Frustrating spins 1/2 and 2 on a ring of 5

Sites 1, 2, 5 have spin s = 1/2; sites 3, 4 have spin s = 2. H = Σ J Sᵢ·Sⱼ over 5 bonds:
J = 1 on 1–2, 1–5, 2–3, 4–5
J = x on 3–4
As x rises from 0, bound the first point x* at which the ground state's total spin changes.

Bounds are rounded outwards (lower ones down, upper ones up), and the intercepts and slopes of the states' lines are rounded up. Percentages come from the printed bounds.

Write H = A + xB. For x ≤ 0, Lieb–Mattis applies to the sublattices {1,3,4} and {2,5}, of spins 1/2 + 2×2 = 9/2 and 2×1/2 = 1, so S = 7/2. Let E be the lowest energy with S = 7/2, and F that of the other 5 sectors. Certified diagonalization (<0.1 s) gives, at x = 0:
S | multiplets | energy ≥ | slope ⟨B⟩ ≤
1/2 | 6 | −3.143 | −5.353
3/2 | 8 | −3.259 | −3.701
5/2 | 8 | −3.370 | −0.731
7/2 | 7 | −3.478 | 3.514
9/2 | 4 | −0.619 | 4.001
11/2 | 1 | 2.499 | 4.001

Split B into solvable pieces:
  S₃·S₄ ≥ −2×(2 + 1) = −6
So B ≥ −6. By Weyl, F ≥ −3.37 − 6x while E's state at x = 0 gives E ≤ −3.477 + 3.514x, so x* ≥ 0.107/9.514 ≥ 0.0112.

E and F are concave, so they lie above their chords and below their states' lines ⟨A⟩ + x⟨B⟩. The spin holds while one of E's lines is under F's chords, and has changed once one of F's lines is under E's chords. A coarse scan first finds the spin changed at x = 0.5, so start there.
x = 0.5: E ≥ −2.07 with line −2.788 + 1.438x, and F ≥ −5.833 (S = 1/2) with line −3.129 − 5.406x.
  −3.477 + 3.514x minus F's chord is −0.107 at 0 and 4.113 at 0.5, so x* ≥ 0.5×0.107/4.22 ≥ 0.012.
  S = 5/2's line from x = 0, −3.369 − 0.731x, minus E's chord is 0.109 at 0 and −1.6645 at 0.5, so x* ≤ 0.5×0.109/1.7735 ≤ 0.031.
x = 0.02: E ≥ −3.4072 with line −3.4768 + 3.488x, and F ≥ −3.3845 (S = 5/2) with line −3.3693 − 0.7578x.
  [0, 0.02] is safe: at worst, at 0.02, −3.407 < −3.385.
  −3.4768 + 3.488x minus F's chord is −0.02254 at 0.02 and 4.1002 at 0.5, so x* ≥ 0.02 + 0.48×0.02254/4.12274 ≥ 0.0226.
  −3.3693 − 0.7578x minus E's chord is 0.022744 at 0.02 and −1.6782 at 0.5, so x* ≤ 0.02 + 0.48×0.022744/1.700944 ≤ 0.0265.
x = 0.028: E ≥ −3.3793 with line −3.4766 + 3.4773x, and F ≥ −3.3907 (S = 5/2) with line −3.369 − 0.7686x.
  −3.4766 + 3.4773x minus F's chord is −0.022554 at 0.02 and 0.0114644 at 0.028, so x* ≥ 0.02 + 0.008×0.022554/0.0340184 ≥ 0.02530.
  −3.3693 − 0.7578x minus E's chord is 0.022744 at 0.02 and −0.0112184 at 0.028, so x* ≤ 0.02 + 0.008×0.022744/0.0339624 ≤ 0.02536.

So 0.02530 ≤ x* ≤ 0.02536. The width is 0.24% of the lower end, and Weyl's bound reached 44% of that end. To first order in x, S = 5/2 would cross at (−3.37 + 3.478)/(3.514 + 0.731) ≈ 0.0254. Classical spins start to cant near 0.0250. Further diagonalization finds a ground state with S = 5/2 at x = 0.0255; S = 1/2 at x = 0.5, 1, 1.5, 2, 3, 5 and 10.